Carrying a lower bound's operators from one molecule to another: two N–H σ bonds and one lone pair of cyanamide with its N1–H5 bond stretched to 1.50 Å

Cyanamide (CH₂N₂, SMILES NC#N, with its heavy atoms numbered from the left), with its N1–H5 bond stretched from 1.01 to 1.50 Å. Bond lengths in Å: N1–H4 1.01. We keep 6 electrons in 5 localized RHF/cc-pVDZ orbitals, and freeze the other 16. Filled in the mean field: 1 = σ(N1–H4), 2 = σ(N1–H5), 3 = sp(N1). Empty: 4 = σ*(N1–H5), 5 = σ*(N1–H4).

Let a_p and b_p remove an up and a down electron from orbital p, and E_pq = a_p†a_q + b_p†b_q. Then H = Σ h_pq E_pq + ½ Σ (pq|rs) (E_pq E_rs − δ_qr E_ps) is defined by these rounded integrals, with h_pq = h_qp and (pq|rs) = (qp|rs) = (rs|pq). Any others are set to zero. That can drop small repulsion integrals, apart from their mean field, which we add to h. With that and the rounding, this H is only a model of the active space. Energies are in millihartree.
h11 = −3576, h22 = −3011, h33 = −3161, h44 = −2426, h55 = −2397, h12 = −142, h13 = −142, h14 = −44, h15 = −477, h23 = −86, h24 = −592, h25 = 4, h34 = −40, h35 = −27
(11|11) = 780, (11|22) = 445, (11|33) = 538, (11|44) = 409, (11|55) = 677, (22|22) = 590, (22|33) = 478, (22|44) = 554, (22|55) = 405, (33|33) = 674, (33|44) = 440, (33|55) = 489, (44|44) = 583, (44|55) = 374, (55|55) = 661
(12|12) = 27, (13|13) = 43, (14|14) = 22, (15|15) = 161, (23|23) = 32, (24|24) = 169, (25|25) = 19, (34|34) = 22, (35|35) = 25, (45|45) = 16
(11|13) = 13, (11|15) = 64, (11|23) = −14, (11|24) = 142, (11|25) = 27, (11|34) = −8, (11|35) = 21, (22|12) = 37, (22|14) = 28, (22|15) = 96, (22|23) = 23, (22|24) = 55, (22|25) = −8, (22|34) = 19, (22|35) = −10, (33|12) = 8, (33|13) = 36, (33|15) = 129, (33|23) = 21, (33|24) = 150, (33|25) = −15, (33|34) = 18, (33|35) = 12, (33|45) = −26, (44|12) = 26, (44|14) = 23, (44|15) = 92, (44|23) = 21, (44|25) = −10, (44|34) = 16, (55|13) = 11, (55|14) = −10, (55|15) = 8, (55|24) = 126, (55|25) = 24, (55|35) = 18
(12|14) = 23, (12|15) = 20, (12|24) = 11, (12|25) = 11, (12|45) = 13, (13|15) = 8, (13|23) = 9, (13|35) = 26, (14|15) = 8, (14|25) = 11, (14|45) = 14, (15|24) = 55, (15|25) = −16, (15|45) = −12, (23|34) = 24, (24|45) = −11, (25|45) = 15

E₀ is the lowest energy of this finite-basis H for 6 electrons with total spin 0. ⟨H⟩ is linear in the moments γ_pq = ⟨E_pq⟩ and Γ(pq|rs) = ⟨E_pq E_rs⟩ − δ_qr γ_ps, the spin-free one- and two-electron reduced density matrices (RDMs). As H is real, we can take the state to be real, with γ_pq = γ_qp and Γ(pq|rs) = Γ(rs|pq) = Γ(qp|sr). Minimizing ⟨H⟩ over all values of the moments that meet a chosen set of necessary conditions is a semidefinite program, and gives a lower bound (the variational 2-RDM method, or bootstrap).

Our operators are the excitations E_pq, the triplet excitations M_pq = √6 b_p†a_q, the singlet pairs S_pq = b_q a_p + b_p a_q, the triplet pairs T_pq = √6 a_q a_p, the hole pairs S† and T†, and c_p = √2 a_p and c†. The square roots only clear fractions. Averaging a state over all directions of its spin leaves γ and Γ unchanged, so we always do so, for trial states too. Then γ and Γ determine the averages of our operators' products. Normal ordering gives
⟨E_pq†E_rs⟩ = δ_pr γ_qs + Γ(qp|rs)
⟨M_pq†M_rs⟩ = 3δ_pr γ_qs − Γ(qp|rs) − 2Γ(qs|rp)
⟨S_pq†S_rs⟩ = Γ(pr|qs) + Γ(ps|qr)
⟨T_pq†T_rs⟩ = Γ(pr|qs) − Γ(ps|qr)
For holes, add 2δ_pq w_rs + 2δ_rs w_pq − δ_ps w_rq − δ_rq w_ps to each Γ(pq|rs), where w = δ − γ.

The N-representability conditions that we impose are:
- Sum rules, two for the number of electrons and one for the total spin: Σ γ_pp = 6, Σ_r Γ(pq|rr) = 5γ_pq and Σ_r Γ(pr|rq) = −γ_pq.
- Box bounds: 0 ≤ γ_pp ≤ 2, 0 ≤ Γ(pp|qq) ≤ 4, and any other γ is within ±1 and Γ within ±2.
- ⟨A†A⟩ ≥ 0 for each single operator A above.
- The square O†O has ⟨O†O⟩ ≥ 0 for every real combination O of the operators in a chosen basis, so that their moment matrix ⟨A†B⟩ is positive semidefinite. It has a block for each type of operator, and the constant 1 counts as type E. Complete blocks give the P (S, T), Q (S†, T†) and G (E, M) conditions.

This H is small enough to diagonalize, so we do that first. To make a trial state, we take the main kets of the exact lowest state, and optimize and round their amplitudes. This trial state, which we don't normalize, gives an upper bound. In its kets, pq creates the singlet pair a_p†b_q† + a_q†b_p†, and pp creates a_p†b_p†.
ψ = 500|11 22 33⟩ − 91|11 33 44⟩ − 41|22 33 55⟩ − 9|11 22 44⟩ − 9|11 24 33⟩ − 8|15 24 33⟩ + 8|33 44 55⟩ − 7|11 22 55⟩ − 6|11 23 44⟩ − 6|12 33 55⟩ − 5|12 33 44⟩ + 5|12 33 45⟩ − 5|22 33 44⟩ + 4|11 22 34⟩ − 4|11 33 55⟩ − 3|11 33 45⟩ − 3|22 33 45⟩ − 2|13 22 55⟩ + |14 33 55⟩
Its energy is U ≈ −11862.129, and its correlation energy, counted from its first ket, is 50. The orbitals hold 1.98, 1.93, 2.00, 0.07 and 0.02 electrons. By the gap we mean U minus the lower bound, and by a gain or loss a rise or fall of the lower bound. We also solve with complete blocks beforehand, and use that bound and E₀ to judge our progress and decide when to stop.

We start from 73 operators, and add 6 by a quick search that, after each solve, takes the candidate with the highest estimated gain per operator. That gives this basis:
Block E: all but E13, E23, E31, E32, E33, E34, E35, E43 and E53
Block M: all but M23, M31, M32, M33, M34, M35, M43 and M53
Block S: all but S13, S23, S33 and S34
Block S†: all but S23† and S34†
Block T: all but T13, T23 and T34
Block T†: all but T13†, T23†, T34† and T35†
Block c: all but c3
Block c†: all but c3†
The bound is then −11936.9.

At each step we look for single operators or small groups that would rule out the current minimizer, and shortlist them, mainly by cheap estimates that use ψ. We try each candidate by solving again, and keep the one that raises the bound most per operator. Those that we show or work through are picked afterwards: the winner, and a sample that favours large gains and violations. Choices are made before rounding, and ties or very near ties are broken arbitrarily. Gains, losses and computed bounds follow from the rounded gaps, so a very small gain or loss shows as zero. Moments, matrix entries, weights and other diagnostics are each rounded from unrounded values, so they can disagree in the last digits, or show as zero when small. Numbers are computed in floating point unless they are called proved. Proved bounds are rounded outwards, and the windows between them come from the printed numbers, as do percentages. By the minimizer we mean the optimal moments, taken near their analytic centre if they aren't unique.

The dual solution is a certificate: it writes ⟨H⟩ as the bound plus nonnegative terms, such as weighted squares. A term's slack is its value in ψ, so the slacks add up to the gap and show where the bound, or ψ, falls short. In a tight certificate, an operator's square can therefore have a large weight only if the operator nearly annihilates ψ. A certificate's split into squares isn't unique, so squares that we quote in different places can come from different splits. In tables, O combines the new operators, and perhaps some already in the basis, so that its square has a negative average at the minimizer.

Step 1. The gap is 74.8. We try 33 candidates, and show 7.
Slack in each block or other part of the certificate, leaving out any that rounds to zero: box bounds 60, E 4, M 5, S 3, S† 2, T 1.
Terms with most slack, taking at most one from each block: 20(2 + Γ(35|44)) has 39; 4.0(2 − Γ(34|44)) has 8; 4.0(2 + Γ(22|23)) has 8.
add | O | ⟨O†O⟩ | in ψ | gain
E34 | E34 − E44 | −3.8 | 0.14 | 13.7
E35 | E35 + E44 | −3.8 | 0.13 | 40.9
M23 | M22 − M23 | −12 | 0.2 | 34.1
M32 | M22 − M32 | −12 | <0.1 | 28.1
M34 | M34 + M44 | −12 | <0.1 | 32.5
M35 | M35 − M44 | −4.0 | 0.01 | 4.8
S23† | S22† + S23† | −8.2 | 0.11 | 13.0
We keep E35, which moves an electron from σ*(N1–H4) to sp(N1). Since E35 puts an electron into the nearly full sp(N1), it nearly annihilates ψ, and its square averages to only 0.0004 there. The new certificate has E35 in the square of E35 + 0.43 E25 + 0.34 E45 + 0.34 E11 + …, with weight 43, and its cross terms with E35 supply 29 of the coefficient 42 of Γ(11|35) in ⟨H⟩.

Steps 2 to 4, showing only what we keep:
step | gap | add | O | ⟨O†O⟩ | in ψ | gain
2 | 33.9 | E32 | E32 + 0.5 E42 + 0.4 E22 | −2.5 | 1.1 | 18.7
3 | 15.17 | E34 | E34 − E44 | −3.8 | 0.14 | 11.28
4 | 3.89 | S33 | S55 + 0.6 S44 + 0.1 S11 + 0.1 S22 + 0.07 S33 | −0.013 | 0.014 | 0.50

With 4 operators added, the gap is 3.39. We stop here, and accept this gap against the 1.736 that complete blocks would leave. We try removing each operator in turn, and drop 27 that add little. We keep these, with a gap of 3.64:
Block E: all but E13, E23, E31, E33, E43 and E53
Block M: M11, M12, M13, M14, M15, M22, M24, M25, M42, M44, M51, M55
Block S: S11, S12, S22, S24, S33, S44, S45, S55
Block S†: all but S14†, S23† and S34†
Block T†: T14†, T15†, T24†, T25†

The sum-of-squares certificate for the conditions that we chose, rounded to rational numbers and verified in exact arithmetic, proves E₀ ≥ −11865.78. These are some of its main squares:
weight | operator | slack
435 | E15 − 0.22 E55 − 0.21 E11 + 0.48 + … | 0.24
235 | E24 − 0.38 E44 − 0.35 E22 + 0.7 + … | 0.27
143 | E11 + 0.91 E55 − 0.46 E12 − 1.79 + … | 0.46
43 | M24 + 0.41 M44 + 0.34 M55 + 0.32 M15 + … | 0.13
The sum E11 + E55 counts the electrons in σ(N1–H4) and σ*(N1–H4) together, and that number fluctuates much less than its parts: its variance is 0.0020 in ψ, against 0.031 for E55 alone.
The sum E22 + E44 counts the electrons in σ(N1–H5) and σ*(N1–H5) together, and that number fluctuates much less than its parts: its variance is 0.0029 in ψ, against 0.13 for E44 alone.
The sum E11 + E55 counts the electrons in σ(N1–H4) and σ*(N1–H4) together, and that number fluctuates much less than its parts: its variance is 0.0020 in ψ, against 0.030 for E11 alone.

With the trial state, we have proved −11865.78 ≤ E₀ ≤ −11862.12, a window of 3.66, or 7.3% of ψ's correlation energy. Our earlier diagonalization gave E₀ ≈ −11862.36, so the lower bound is off by 3.42 and the upper by 0.24.

The next molecule: The cation CH₂ClO⁺ (SMILES [OH+]=CCl). Bond lengths in Å: O–C 1.25; C–H5 1.10. We keep 6 electrons in 5 localized RHF/6-31G orbitals, and freeze the other 26. Filled in the mean field: 1 = σ(O–C), 2 = σ(C–H5), 3 = p(Cl). Empty: 4 = σ*(C–H5), 5 = σ*(O–C). We choose molecules whose active orbitals, when localized, have the same pattern of σ and π bonds, if any. We number each one's orbitals to match the last as well as we can, by their integrals and mean-field density, and carry each operator over by those numbers. H now has these integrals:
h11 = −3776, h22 = −3151, h33 = −2324, h44 = −2151, h55 = −2360, h12 = −122, h14 = −15, h15 = 121, h24 = −292, h25 = 40
(11|11) = 883, (11|22) = 424, (11|33) = 259, (11|44) = 401, (11|55) = 750, (22|22) = 719, (22|33) = 268, (22|44) = 644, (22|55) = 459, (33|33) = 499, (33|44) = 254, (33|55) = 274, (44|44) = 646, (44|55) = 429, (55|55) = 700
(12|12) = 12, (13|13) = 2, (14|14) = 12, (15|15) = 179, (23|23) = 4, (24|24) = 156, (25|25) = 29, (34|34) = 2, (35|35) = 3, (45|45) = 22
(11|14) = −4, (11|15) = 92, (11|24) = 98, (11|25) = −45, (11|45) = −8, (22|12) = 18, (22|14) = 20, (22|15) = −82, (22|24) = 29, (22|25) = 8, (22|45) = −14, (33|12) = −4, (33|14) = −7, (33|15) = −31, (33|24) = 39, (33|25) = 14, (33|45) = 17, (44|12) = 11, (44|14) = 16, (44|15) = −73, (44|24) = −28, (44|25) = 10, (44|45) = −14, (55|14) = −3, (55|15) = 45, (55|24) = 108, (55|25) = −29, (55|45) = −2
(12|14) = 11, (12|15) = −14, (12|24) = 6, (12|25) = −14, (12|45) = −13, (13|35) = −2, (14|15) = −4, (14|24) = −3, (14|25) = −12, (14|45) = −14, (15|24) = −35, (15|25) = −12, (15|45) = −7, (23|34) = 2, (24|25) = −6, (24|45) = 13, (25|45) = 19

As before, we first diagonalize H, solve with complete blocks, and make a trial state:
ψ = 500|11 22 33⟩ − 43|11 33 44⟩ − 32|22 33 55⟩ + 7|15 24 33⟩ − 6|11 33 55⟩ − 4|12 33 55⟩ + 4|14 25 33⟩ − 3|12 33 44⟩ + 3|33 44 55⟩ − 2|15 22 33⟩ − 2|22 33 44⟩
Its energy is U ≈ −12659.912, and its correlation energy, counted from its first ket, is 27. The orbitals hold 1.99, 1.98, 2.00, 0.02 and 0.01 electrons.

With the same 56 operators, the bound is −12660.858 and the gap is 0.946. This is what removing some of them would lose, for the last H and for this one:
operator | loss before | loss now
E52 | 0.31 | 0.120
M12 | 0.09 | 0.033
M24 | 1.61 | 0.659
M55 | 0.50 | 0.057
S11† | 79.7 | 1.967
S24† | 7.79 | 0.243
T24† | 0.66 | 0.168

We add nothing here, and accept this gap against the 0.797 that complete blocks would leave. We try removing each operator in turn, and drop 10 that add little. We keep these, with a gap of 0.980:
Block E: all but E13, E23, E31, E32, E33, E43 and E53
Block M: M11, M12, M14, M15, M22, M24, M42, M44, M51, M55
Block S: S11, S12, S22, S24, S44, S45, S55
Block S†: S11†, S15†, S22†, S24†, S33†, S44†, S55†
Block T†: T15†, T24†, T25†

The sum-of-squares certificate for the conditions that we chose, rounded to rational numbers and verified in exact arithmetic, proves E₀ ≥ −12660.892. These are some of its main squares:
weight | operator | slack
634 | E15 − 0.09 E24 − 0.08 E22 + 0.07 E51 + … | 0.04
434 | E24 − 0.25 E44 − 0.24 E22 + 0.24 + … | 0.10
222 | E11 + 0.96 E55 − 0.39 E45 − 2.48 + … | 0.30
137 | E22 + 0.99 E44 + 0.3 E12 − 2 + … | 0.11
To see why E15 and E51 go together, note that E15|22 33 55⟩ = E51|11 22 33⟩. These kets have amplitudes −32 and 500 in ψ, so they cancel in E15 + 0.064 E51. Its square averages to 0.0010 in ψ, against 0.0091 for E15 alone.

With the trial state, we have proved −12660.892 ≤ E₀ ≤ −12659.912, a window of 0.980, or 3.6% of ψ's correlation energy. Our earlier diagonalization gave E₀ ≈ −12660.002, so the lower bound is off by 0.890 and the upper by 0.090.

The next molecule: tert-butyl chloride (C₄H₉Cl, SMILES CC(C)(C)Cl, with its heavy atoms numbered from the left), with its C2–Cl bond stretched from 1.81 to 2.55 Å. Bond lengths in Å: C2–C4 1.52. We keep 6 electrons in 5 localized RHF/6-31G orbitals, and freeze the other 44. Filled in the mean field: 1 = σ(C2–C4), 2 = σ(C2–Cl), 3 = p(Cl). Empty: 4 = σ*(C2–Cl), 5 = σ*(C2–C4). H now has these integrals:
h11 = −2363, h22 = −2177, h33 = −2053, h44 = −1859, h55 = −1408, h12 = −48, h13 = −8, h14 = −49, h15 = −127, h23 = −11, h24 = 40, h25 = −8, h35 = 2, h45 = −104
(11|11) = 694, (11|22) = 258, (11|33) = 183, (11|44) = 450, (11|55) = 629, (22|22) = 453, (22|33) = 410, (22|44) = 351, (22|55) = 251, (33|33) = 514, (33|44) = 264, (33|55) = 179, (44|44) = 528, (44|55) = 439, (55|55) = 620
(12|12) = 7, (14|14) = 31, (15|15) = 155, (23|23) = 25, (24|24) = 93, (25|25) = 6, (34|34) = 7, (45|45) = 29
(11|12) = −6, (11|13) = −5, (11|14) = −9, (11|15) = 21, (11|23) = 5, (11|24) = 103, (11|25) = 24, (11|35) = 4, (11|45) = −6, (22|12) = 12, (22|13) = 2, (22|14) = 19, (22|15) = 39, (22|24) = −55, (22|25) = −7, (22|35) = −2, (22|45) = 17, (33|12) = 6, (33|13) = 2, (33|14) = 12, (33|15) = 16, (33|24) = −95, (33|25) = −12, (33|35) = −6, (33|45) = 14, (44|12) = 10, (44|14) = 7, (44|15) = 112, (44|24) = 94, (44|25) = 6, (55|12) = −5, (55|13) = −4, (55|14) = −5, (55|15) = 2, (55|23) = 4, (55|24) = 100, (55|25) = 23, (55|35) = 4, (55|45) = −6
(12|14) = 14, (12|15) = 11, (12|24) = 3, (12|25) = 4, (12|45) = 12, (14|15) = 3, (14|25) = 9, (14|45) = 28, (15|24) = 36, (15|25) = −5, (15|35) = −2, (23|34) = −12, (23|35) = −2, (23|45) = 2, (24|25) = 10, (24|35) = 3, (24|45) = −4, (25|45) = 9

As before, we first diagonalize H, solve with complete blocks, and make a trial state:
ψ = 200|11 22 33⟩ − 25|11 33 44⟩ − 17|22 33 55⟩ + 11|11 24 33⟩ − 5|15 24 33⟩ − 4|22 33 44⟩ − 3|11 33 45⟩ − 2|14 25 33⟩ + 2|15 33 44⟩ + 2|33 44 55⟩ + |11 25 33⟩ − |15 22 33⟩ − |22 33 45⟩ − |24 33 55⟩
Its energy is U ≈ −8213.695, and its correlation energy, counted from its first ket, is 29. The orbitals hold 1.98, 1.96, 2.00, 0.04 and 0.02 electrons.

With the same 46 operators, the bound is −8334.5 and the gap is 120.8. This is what removing some of them would lose, for the last H and for this one:
operator | loss before | loss now
E21 | 1.643 | 2.3
E35 | 0.275 | 111.2
E54 | 0.984 | 1.0
E55 | 172.9 | 656
M12 | 0.126 | 0.2
M51 | 0.922 | 0.7
M55 | 0.098 | 0.2
S11 | 0.344 | 0.9
S55 | 0.678 | 1.0
S55† | 6.40 | 0.8

Step 1. The gap is 120.8. We try 46 candidates, and show 12.
(a) The minimizer has Γ(23|45) = −2 (0.00 in ψ; coefficient 4 in ⟨H⟩, counting every term with this moment), Γ(22|44) = 0.01, Γ(24|42) = 0.01, Γ(25|43) = 0.00, Γ(33|55) = 0.04 and Γ(35|53) = −0.02. For O = S24 + S35,
⟨O†O⟩ = [Γ(22|44) + Γ(24|42)] + [Γ(33|55) + Γ(35|53)] + 2[Γ(23|45) + Γ(25|43)] = 0.02 + 0.02 − 4.00 = −3.96, against 0.03 in ψ.
Adding S35 would constrain Γ(23|45), whose box-bound term has slack 8. It gains 7.9.
(b) The minimizer has Γ(13|55) = 2 (0.00 in ψ; coefficient −8 in ⟨H⟩), γ11 = 1.98, γ55 = 0.02, Γ(13|31) = −1.98 and Γ(55|55) = 0.02. For O = E31 − E55,
⟨O†O⟩ = [γ11 + Γ(13|31)] + [γ55 + Γ(55|55)] − 2Γ(13|55) = 0.00 + 0.04 − 4.00 = −3.96, against 0.03 in ψ.
Adding E31 would constrain Γ(11|13), Γ(13|55), Γ(12|31), Γ(13|44) and Γ(13|22), whose box-bound terms have slack 26 + 22 + 7 + 6 + 2 = 63. It gains 64.6.
(c) The minimizer has Γ(11|23) = −2 (0.00 in ψ; coefficient 10 in ⟨H⟩), Γ(12|31) = −2 (0.00 in ψ; coefficient 0 in ⟨H⟩), γ22 = 1.96, γ23 = 0.00, γ33 = 2.00, Γ(11|22) = 3.88, Γ(11|33) = 3.96 and Γ(12|21) = −1.94. For O = M12 − M13,
⟨O†O⟩ = [3γ22 − 2Γ(11|22) − Γ(12|21)] + [3γ33 − 2Γ(11|33) − Γ(13|31)] − 2[3γ23 − 2Γ(11|23) − Γ(12|31)] = 0.06 + 0.06 − 12.00 = −11.88, against 0.1 in ψ.
Adding M13 would constrain Γ(11|13), Γ(13|55), Γ(11|23), Γ(12|31) and 2 more, whose box-bound terms have slack 26 + 22 + 13 + 7 + 8 = 76. It gains 67.5.
Gains from other candidates: E23 → 59.5; E32 → 56.2; M13, M31 and M33 → 72.8; M32 → 28.7; M34 → 13.6; S13 → 22.7; S13† → 19.7; S35† → 22.3; T35† → 23.6.
We keep M13, which moves an electron from p(Cl) to σ(C2–C4) and flips its spin. Since M13 puts an electron into the nearly full σ(C2–C4), it nearly annihilates ψ, and its square averages to only 0.052 there. The new certificate has M13 in the square of M55 + 0.55 M13 + 0.41 M44 − 0.18 M12 + …, with weight 12, and its cross terms with M13 supply −7.3 of the coefficient −22 of γ23 in ⟨H⟩.

Step 2. The gap is 53.3. We try 46 candidates, and show 8.
Slack by part: box bounds 50, E 2, M 1.
(a) The minimizer has Γ(23|53) = 2 (0.00 in ψ; coefficient −4 in ⟨H⟩), γ33 = 2.00, γ55 = 0.02, Γ(23|32) = −1.95 and Γ(35|53) = −0.02. For O = E23 − E35,
⟨O†O⟩ = [γ33 + Γ(23|32)] + [γ55 + Γ(35|53)] − 2Γ(23|53) = 0.05 + 0.00 − 4.00 = −3.95, against 0.04 in ψ.
Adding E23 would constrain Γ(23|55), Γ(23|45), Γ(23|53), Γ(23|54) and 2 more, whose box-bound terms have slack 11 + 8 + 8 + 8 + 10 = 45. It gains 49.9.
(b) The minimizer has Γ(23|45) = −2 (0.00 in ψ; coefficient 4 in ⟨H⟩). For A = S24† and B = S35†,
⟨A†A⟩ = 2 − γ22 − γ44 + Γ(22|44) + Γ(24|42) = 0.02
⟨A†B⟩ = Γ(23|45) + Γ(25|43) = −2.00, ⟨B†B⟩ = 2 − γ33 − γ55 + Γ(33|55) + Γ(35|53) = 0.00
So O = A + B has ⟨O†O⟩ = −4.0, against 0.02 in ψ.
Adding S35† would constrain Γ(23|45), whose box-bound term has slack 8. It gains 12.9.
Gains from other candidates: E32 → 42.4; M23 → 20.9; M23, M25 and M35 → 37.3; M32 → 26.1; S25, S33 and S34 → 20.3; T34† → 18.7.
We keep E23, which moves an electron from p(Cl) to σ(C2–Cl).

Step 3. The gap is 3.36. We try 46 candidates, and show 8.
(a) The minimizer has Γ(14|23) = 0.09 (0.00 in ψ; coefficient 0 in ⟨H⟩). For A = M31 and B = M24,
⟨A†A⟩ = 3γ11 − 2Γ(11|33) − Γ(13|31) = 0.00
⟨A†B⟩ = −Γ(13|24) − 2Γ(14|23) = −0.22, ⟨B†B⟩ = 3γ44 − 2Γ(22|44) − Γ(24|42) = 0.11
So O = A + 0.8B has ⟨O†O⟩ = −0.28, against 0.060 in ψ.
Adding M31 gains 0.56.
(b) The minimizer has γ13 = 0.05 (0.00 in ψ; coefficient −16 in ⟨H⟩). For A = T15† and B = T35†,
⟨A†A⟩ = 6 − 3γ11 − 3γ55 + Γ(11|55) − Γ(15|51) = 0.00
⟨A†B⟩ = −3γ13 + Γ(13|55) − Γ(15|53) = −0.13, ⟨B†B⟩ = 6 − 3γ33 − 3γ55 + Γ(33|55) − Γ(35|53) = 0.00
So O = A + B has ⟨O†O⟩ = −0.26, against 0.003 in ψ.
Adding T35† gains 0.41.
(c) The minimizer has Γ(13|22) = 0.160 (0.00 in ψ; coefficient 4 in ⟨H⟩), γ11 = 1.979, γ22 = 1.95, Γ(11|11) = 1.98, Γ(11|13) = 0.052, Γ(11|22) = 3.87, Γ(13|31) = −1.979 and Γ(22|22) = 1.94. For O = E31 + 0.5 E11 − 0.5 E22,
⟨O†O⟩ = [γ11 + Γ(13|31)] + 0.25[γ11 + Γ(11|11)] + 0.25[γ22 + Γ(22|22)] + Γ(11|13) − Γ(13|22) − 0.5Γ(11|22) = 0.000 + 0.990 + 0.973 + 0.052 − 0.160 − 1.935 = −0.080, against 0.025 in ψ.
Adding E31 gains 0.61.
Gains from other candidates: E13 → 0.57; M32 → 0.18; S15 → 0.20; S12† and S34† → 0.09; c1† and c3† → 0.26.
We keep E31, which moves an electron from σ(C2–C4) to p(Cl). The new certificate has E31 in the square of E31 − 0.1 E35 − 0.03 E11 + 0.13 + …, with weight 100, and its cross terms with E31 supply −6.6 of the coefficient −10 of Γ(11|13) in ⟨H⟩.

With 3 operators added, the gap is 2.745. We stop here, and accept this gap against the 1.347 that complete blocks would leave. We try removing each operator in turn, and drop S15†, which adds little. The gap is then 2.765.

The sum-of-squares certificate for the conditions that we chose, rounded to rational numbers and verified in exact arithmetic, proves E₀ ≥ −8216.461. These are some of its main squares:
weight | operator | slack
459 | E15 + 0.18 E44 + 0.1 E24 − 0.22 + … | 0.23
270 | E55 + 0.97 E11 + 0.64 E24 − 2.57 + … | 0.33
115 | S11† + 0.09 S55† + 0.04 S44† + 0.03 S22† + … | 0.16
72 | M24 − 0.44 M44 + 0.18 M15 − 0.1 M42 + … | 0.14
The sum E11 + E55 counts the electrons in σ(C2–C4) and σ*(C2–C4) together, and that number fluctuates much less than its parts: its variance is 0.0021 in ψ, against 0.031 for E55 alone.

With the trial state, we have proved −8216.461 ≤ E₀ ≤ −8213.695, a window of 2.766, or 10% of ψ's correlation energy. Our earlier diagonalization gave E₀ ≈ −8213.860, so the lower bound is off by 2.601 and the upper by 0.165.

Here is a summary, with the gap that each H has if we give it the final basis, or complete blocks:
molecule | gap at first | added | dropped | kept | gap then | with the final basis | with complete blocks
1 | 74.8 | 4 | 27 | 56 | 3.64 | 113.7 | 1.736
2 | 0.946 | 0 | 10 | 46 | 0.980 | 9.13 | 0.797
3 | 120.8 | 3 | 1 | 48 | 2.765 | 2.765 | 1.347